Building Bazley's bound for ¹Σg⁺, ³Σu⁺ and ¹Σu⁺ in two electrons on four charges 2/3 (line with spacings R, 2R/3 and R, R = 2.5 bohr)

Two electrons move in the continuum around fixed point charges: X(1), X(2), X(3) and X(4) lie on a line in that order, with spacings R, 2R/3 and R, where R = 2.5. In atomic units Ĥ = h₁ + h₂ + 1/r₁₂, with h = −∇²/2 − (2/3)/r_X(1) − (2/3)/r_X(2) − (2/3)/r_X(3) − (2/3)/r_X(4). Energies omit the Coulomb energy among the centres, (4/9)/1.667 + 2·(4/9)/2.5 + 2·(4/9)/4.167 + (4/9)/6.667 ≈ 0.902. The point group is D∞h, of whose rotations about the z axis only multiples of 45° are used to sort the states. In each of the sectors ¹Σg⁺ (totally symmetric), ³Σu⁺ (transforming like z) and ¹Σu⁺, the levels are E₀ ≤ E₁ ≤ …, with each multiplet counted once. Which configurations carry the lower bound on E₀?

Bounds are rounded outwards (lower ones down, upper ones up). Gaps and percentages come from the printed numbers.

The states of h below −0.161 are counted by the eigenvalues above 1 of its Birman–Schwinger kernel. Expanding that in 1540 Sturmians, with a bound on the rest, shows that eigenvalue number 32 is at most 0.974, so there are only 31: 6×σg + 5×σu + 4×πu + 2×πg + 2×δg + δu + φu. Gaussian orbitals |i⟩ approximate those, and 2×πu + 2×σg + πg + 2×σu + δg more, marked °, allow for correlation. Bounds on their residuals prove h ≥ Σ eᵢ|i⟩⟨i| − 0.161(1 − P), where P projects on all 43. These are the main ones used below, with their radius about the centre of charge, their mean inverse distance from each kind of centre (which shows where they sit) and their e:

orbital | √⟨r²⟩ | ⟨1/r_X(1)⟩ | ⟨1/r_X(2)⟩ | e
1σg | 1.89 | 0.33 | 0.76 | −1.0408
1σu | 3.13 | 0.45 | 0.44 | −0.7733
2σg | 3.82 | 0.47 | 0.37 | −0.6084
1πu | 3.44 | 0.25 | 0.36 | −0.5250
3σg | 4.7 | 0.23 | 0.27 | −0.4051
2σu | 5.0 | 0.30 | 0.37 | −0.3869
1πg | 4.8 | 0.25 | 0.25 | −0.3712
2πu | 6.9 | 0.17 | 0.21 | −0.2837
3σu | 6.3 | 0.25 | 0.20 | −0.2791
4σu | 9.3 | 0.15 | 0.17 | −0.2113
7σg° | 5.4 | 0.27 | 0.47 | −0.0968
6σu° | 5.2 | 0.28 | 0.69 | −0.0704

Without repulsion a configuration has its bare energy, the sum of its e. A state with an electron outside P is only known to lie above −1.0408 − 0.161 = −1.2018, a ceiling on every bound from these orbitals. Bazley's projection restores part of the repulsion: by Cauchy–Schwarz, 1/r₁₂ is at least the operator that is (Q r₁₂ Q)⁻¹ on a set Q of configurations and 0 elsewhere, so that replacement lowers every level. A bound is set either by an eigenvalue of the matrix inside Q or by something left outside. Q starts from the lowest configuration. Each later step adds the lowest one outside if that holds the bound down, and otherwise the one that gains most at that step. The first few give a certificate: with their bare energies D on a diagonal and a rounded matrix M ≥ Q r₁₂ Q, completing squares in D + M⁻¹ − x leaves as many negative ones as there are eigenvalues below x. That is done with the exact M⁻¹ and shown rounded, without terms under 0.0005, and rounding M and x can leave it a little below the table's row for the same configurations. The conclusions use each table's last row, and not these short certificates.

¹Σg⁺ has 8·9/2 (σg⊗σg) + 7·8/2 (σu⊗σu) + 6·7/2 (πu⊗πu) + 3·4/2 (πg⊗πg) + 3·4/2 (δg⊗δg) + 1·2/2 (δu⊗δu) + 1·2/2 (φu⊗φu) = 99 configurations. From above, 256 correlated Gaussians give −1.6338, which leaves 0.4478 to recover from bare (1σg)².

added to Q | its bare energy | bound set by | E₀ ≥ | recovered
(1σg)² | −1.0408 − 1.0408 = −2.0816 | Q's matrix | −1.6659 | 92.8%
(1σu)² | −0.7733 − 0.7733 = −1.5466 | Q's matrix | −1.6622 | 93.7%
(1πu)² | −0.5250 − 0.5250 = −1.0500 | Q's matrix | −1.6593 | 94.3%
1σg 3σg | −1.0408 − 0.4051 = −1.4459 | Q's matrix | −1.6573 | 94.8%
1σu 2σu | −0.7733 − 0.3869 = −1.1602 | Q's matrix | −1.6559 | 95.1%
1σg 7σg° | −1.0408 − 0.0968 = −1.1376 | Q's matrix | −1.6547 | 95.3%
1πu 2πu | −0.5250 − 0.2837 = −0.8087 | Q's matrix | −1.6536 | 95.6%
all 99 |  | Q's matrix | −1.6425 | 98.1%

For the first three, with x = −1.663:

rows of M | rows of M⁻¹, to four decimals | diagonal of D + M⁻¹ − x
2.42  −0.52  −0.32 | 0.4297  0.0571  0.0318 | 0.0111
−0.52  3.94  −0.05 | 0.0571  0.2614  0.0071 | 0.3778
−0.32  −0.05  4.41 | 0.0318  0.0071  0.2291 | 0.8421

The quadratic form is about 0.842(v₃ + 0.038v₁ + 0.008v₂)² + 0.378(v₂ + 0.150v₁)² + 0.0013v₁². Outside Q nothing is below 1σg 2σg at −1.6492, so E₀ ≥ −1.663, against the table's −1.6593.

³Σu⁺ has 8·7 (σg⊗σu) + 6·3 (πu⊗πg) + 3·1 (δg⊗δu) = 77 configurations. From above, 256 correlated Gaussians give −1.5391, which leaves 0.2750 to recover from bare 1σg 1σu.

added to Q | its bare energy | bound set by | E₀ ≥ | recovered
1σg 1σu | −1.0408 − 0.7733 = −1.8141 | Q's matrix | −1.5557 | 94.0%
1σu 2σg | −0.7733 − 0.6084 = −1.3817 | Q's matrix | −1.5492 | 96.3%
1σg 2σu | −1.0408 − 0.3869 = −1.4277 | Q's matrix | −1.5469 | 97.2%
2σg 2σu | −0.6084 − 0.3869 = −0.9953 | Q's matrix | −1.5456 | 97.6%
1πu 1πg | −0.5250 − 0.3712 = −0.8962 | Q's matrix | −1.5451 | 97.8%
1σg 4σu | −1.0408 − 0.2113 = −1.2521 | Q's matrix | −1.5448 | 97.9%
1σg 6σu° | −1.0408 − 0.0704 = −1.1112 | Q's matrix | −1.5445 | 98.0%
all 77 |  | Q's matrix | −1.5409 | 99.3%

For the first three, with x = −1.549:

rows of M | rows of M⁻¹, to four decimals | diagonal of D + M⁻¹ − x
3.88  −1.04  −0.71 | 0.2772  0.0485  0.0354 | 0.0121
−1.04  5.58  0.50 | 0.0485  0.1894  −0.0123 | 0.3567
−0.71  0.50  4.88 | 0.0354  −0.0123  0.2113 | 0.3326

The quadratic form is about 0.357(v₂ + 0.136v₁ − 0.035v₃)² + 0.332(v₃ + 0.112v₁)² + 0.0014v₁². Outside Q nothing is below 1σg 3σu at −1.3199, so E₀ ≥ −1.549, against the table's −1.5469.

¹Σu⁺ has 8·7 (σg⊗σu) + 6·3 (πu⊗πg) + 3·1 (δg⊗δu) = 77 configurations. From above, 256 correlated Gaussians give −1.4404, which leaves 0.3737 to recover from bare 1σg 1σu.

added to Q | its bare energy | bound set by | E₀ ≥ | recovered
1σg 1σu | −1.0408 − 0.7733 = −1.8141 | Q's matrix | −1.4618 | 94.3%
1σg 2σu | −1.0408 − 0.3869 = −1.4277 | Q's matrix | −1.4586 | 95.1%
1πu 1πg | −0.5250 − 0.3712 = −0.8962 | Q's matrix | −1.4568 | 95.6%
1σu 3σg | −0.7733 − 0.4051 = −1.1784 | Q's matrix | −1.4555 | 96.0%
1σu 2σg | −0.7733 − 0.6084 = −1.3817 | Q's matrix | −1.4542 | 96.3%
1σg 6σu° | −1.0408 − 0.0704 = −1.1112 | Q's matrix | −1.4532 | 96.6%
1σg 4σu | −1.0408 − 0.2113 = −1.2521 | Q's matrix | −1.4520 | 96.9%
all 77 |  | Q's matrix | −1.4460 | 98.5%

For the first three, with x = −1.459:

rows of M | rows of M⁻¹, to four decimals | diagonal of D + M⁻¹ − x
2.85  −0.98  −0.32 | 0.3801  0.0775  0.0227 | 0.0250
−0.98  4.76  0.15 | 0.0775  0.2261  −0.0019 | 0.2574
−0.32  0.15  4.85 | 0.0227  −0.0019  0.2077 | 0.7705

The quadratic form is about 0.771(v₃ + 0.029v₁ − 0.002v₂)² + 0.257(v₂ + 0.301v₁)² + 0.0009v₁². Outside Q nothing is below 1σu 2σg at −1.3817, so E₀ ≥ −1.459, against the table's −1.4568.

Taking out of the full Q every configuration with an orbital of one symmetry lowers the bounds by:

orbitals | ¹Σg⁺ | ³Σu⁺ | ¹Σu⁺
σg | 0.4391 (to bare (1σg)²) | 0.2732 (to bare 1σg 1σu) | 0.3681 (to bare 1σg 1σu)
σu | 0.0070 | 0.2732 (to bare 1σg 1σu) | 0.3681 (to bare 1σg 1σu)
πu | 0.0074 | 0.0016 | 0.0047
πg | 0.0004 | 0.0016 | 0.0047
δg | 0.0002 | under 0.0001 | under 0.0001
δu | under 0.0001 | under 0.0001 | under 0.0001
φu | under 0.0001 | unused | unused

The full bounds took 28 s. In the vector that attains each (uncertified), the slack comes from the projected repulsion and from replacing h by e. Those two parts reach from the unrounded bound up to that vector's own true energy, and so need not add up to the gap to the Gaussians' upper bound. That gap is also given relative to the ionization energy (the ion's ground energy, from a separate trial function, less this level's upper bound: −1.041 + 1.633 = 0.592 for ¹Σg⁺, −1.041 + 1.539 = 0.498 for ³Σu⁺, −1.041 + 1.440 = 0.399 for ¹Σu⁺).

sector | leading weights | true − projected repulsion | ⟨h₁ + h₂⟩ − bare | gap
¹Σg⁺ | (1σg)² 0.852, 1σg 2σg 0.096, (1σu)² 0.033 | 0.3757 − 0.3648 = 0.0109 | 0.0011 | 0.0087 (1.5%)
³Σu⁺ | 1σg 1σu 0.952, 1σu 2σg 0.027, 1σg 2σu 0.016 | 0.2539 − 0.2523 = 0.0016 | 0.0005 | 0.0018 (0.36%)
¹Σu⁺ | 1σg 1σu 0.858, 1σg 2σu 0.112, 1σu 2σg 0.017 | 0.3153 − 0.3085 = 0.0068 | 0.0013 | 0.0056 (1.4%)